Testing a bound from the variance for a well with exponential walls

A particle on the line has H = −d²/dx² + V with V = (1/2)e^(−3x) + (1/2)e^(2x) (ħ²/2m = 1). E₀ is its lowest energy. Put y = e^(−x) > 0, so that y′ = −y and V = y³/2 + 1/(2y²). The state ψ = (1 − 2y)φ with φ = y³ e^(−3y) has mean energy η and variance σ². Let C = η − σ²/5, which is Temple's formula with the gap above φ in the Morse problem whose lowest state is φ. Prove or refute the claim E₀ ≥ C.

Bounds are rounded outwards (lower ones down, upper ones up), energy variances are rounded up, and in the proof C is rounded towards E₀. Percentages come from the rounded numbers as printed.

For ψ = (1 − 2y)φ with φ = y³ e^(−3y), (H − 6)ψ = (−y⁴ + 37y³/2 − 63y² + 65y − 15 − 1/y + 1/(2y²))φ. Averaging over the normalized φ², ⟨yⁿ⁺¹⟩/⟨yⁿ⟩ = (n + 6)/6, so ⟨1/y⁴⟩ = 54/5, ⟨1/y³⟩ = 18/5, ⟨1/y²⟩ = 9/5, ⟨1/y⟩ = 6/5, ⟨y⟩ = 1, ⟨y²⟩ = 7/6, ⟨y³⟩ = 14/9, ⟨y⁴⟩ = 7/3, ⟨y⁵⟩ = 35/9, ⟨y⁶⟩ = 385/54, ⟨y⁷⟩ = 385/27 and ⟨y⁸⟩ = 5005/162. Then
  ‖ψ‖² = ⟨4y² − 4y + 1⟩ = 14/3 − 4 + 1 = 5/3
  (ψ, (H − 6)ψ) = ⟨2y⁵ − 38y⁴ + 289y³/2 − 193y² + 95y − 13 − 2/y + 1/(2y²)⟩ = 70/9 − 266/3 + 2023/9 − 1351/6 + 95 − 13 − 12/5 + 9/10 = −7/9
  ‖(H − 6)ψ‖² = ⟨y⁸ − 37y⁷ + 1873y⁶/4 − 2461y⁵ + 6404y⁴ − 8743y³ + 6077y² − 3611y/2 + 32 + 95/y − 14/y² − 1/y³ + 1/(4y⁴)⟩ = 5005/162 − 14245/27 + 721105/216 − 86135/9 + 44828/3 − 122402/9 + 42539/6 − 3611/2 + 32 + 114 − 126/5 − 18/5 + 27/10 = 57911/3240
so η = 6 + (−7/9)/(5/3) = 83/15 and σ² = (57911/3240)/(5/3) − (7/15)² < 10.6. Exactly, σ² = 11347/1080, so C = 83/15 − (11347/1080)/5 = 18533/5400 > 3.432. Temple's inequality would need a proof that the rest of the spectrum lies above 83/15 + 5 = 158/15.

Take ψ = φ = y³ e^(−3y), so that ψ′/φ = 3y − 3. Averaging over the normalized φ², ⟨yⁿ⁺¹⟩/⟨yⁿ⟩ = (n + 6)/6, so ⟨1/y²⟩ = 9/5, ⟨y⟩ = 1, ⟨y²⟩ = 7/6 and ⟨y³⟩ = 14/9. Then
  kinetic = ⟨9y² − 18y + 9⟩ = 21/2 − 18 + 9 = 3/2
  potential = ⟨y³/2 + 1/(2y²)⟩ = 7/9 + 9/10 = 151/90
and E₀ ≤ 3/2 + 151/90 = 143/45 < 3.178. That is less than C, so the claim is false.

A valid lower bound. For real W(x), integrating ‖ψ′ + Wψ‖² by parts gives H = A†A + U, with A = d/dx + W and U = V + W′ − W². As A†A ≥ 0, E₀ ≥ inf U, and a number lies under U if the difference can be written with no negative term. With W = ky + b + a/y, U = y³/2 − k²y² − (2bk + k)y − 2ak − b² + (a − 2ab)/y + (1/2 − a²)/y², and inf U is largest near a = 0.695, b = 0.383 and k = −1.37. For W = −34y/25 + 37/100 + 7/(10y),
  W′ = 34y/25 + 7/(10y) and W² = 1156y²/625 − 629y/625 − 17671/10000 + 259/(500y) + 49/(100y²)
  U = y³/2 − 1156y²/625 + 1479y/625 + 17671/10000 + 91/(500y) + 1/(100y²)
  y²(U − 1181/400) = y⁵/2 − 1156y⁴/625 + 1479y³/625 − 5927y²/5000 + 91y/500 + 1/100 = (y − 1/2)²[(y − 11/8)²(y/2 + 64/3025) + 2567y²/605000 + 153y/176000] + 19y³/5000 ≥ 0
so E₀ ≥ 1181/400 > 2.952.

So 2.952 ≤ E₀ ≤ 3.178, a gap of 11% of the zero-point energy (2.03). Numerically (uncertified) E₀ ≈ 3.0065. On the same scale the lower bound misses it by 2.7%, and the upper by 8.4%. C ≈ 3.4320 lies above the numerical E₀ by 21% of that scale. The next level is near 7.52, against η ≈ 5.53.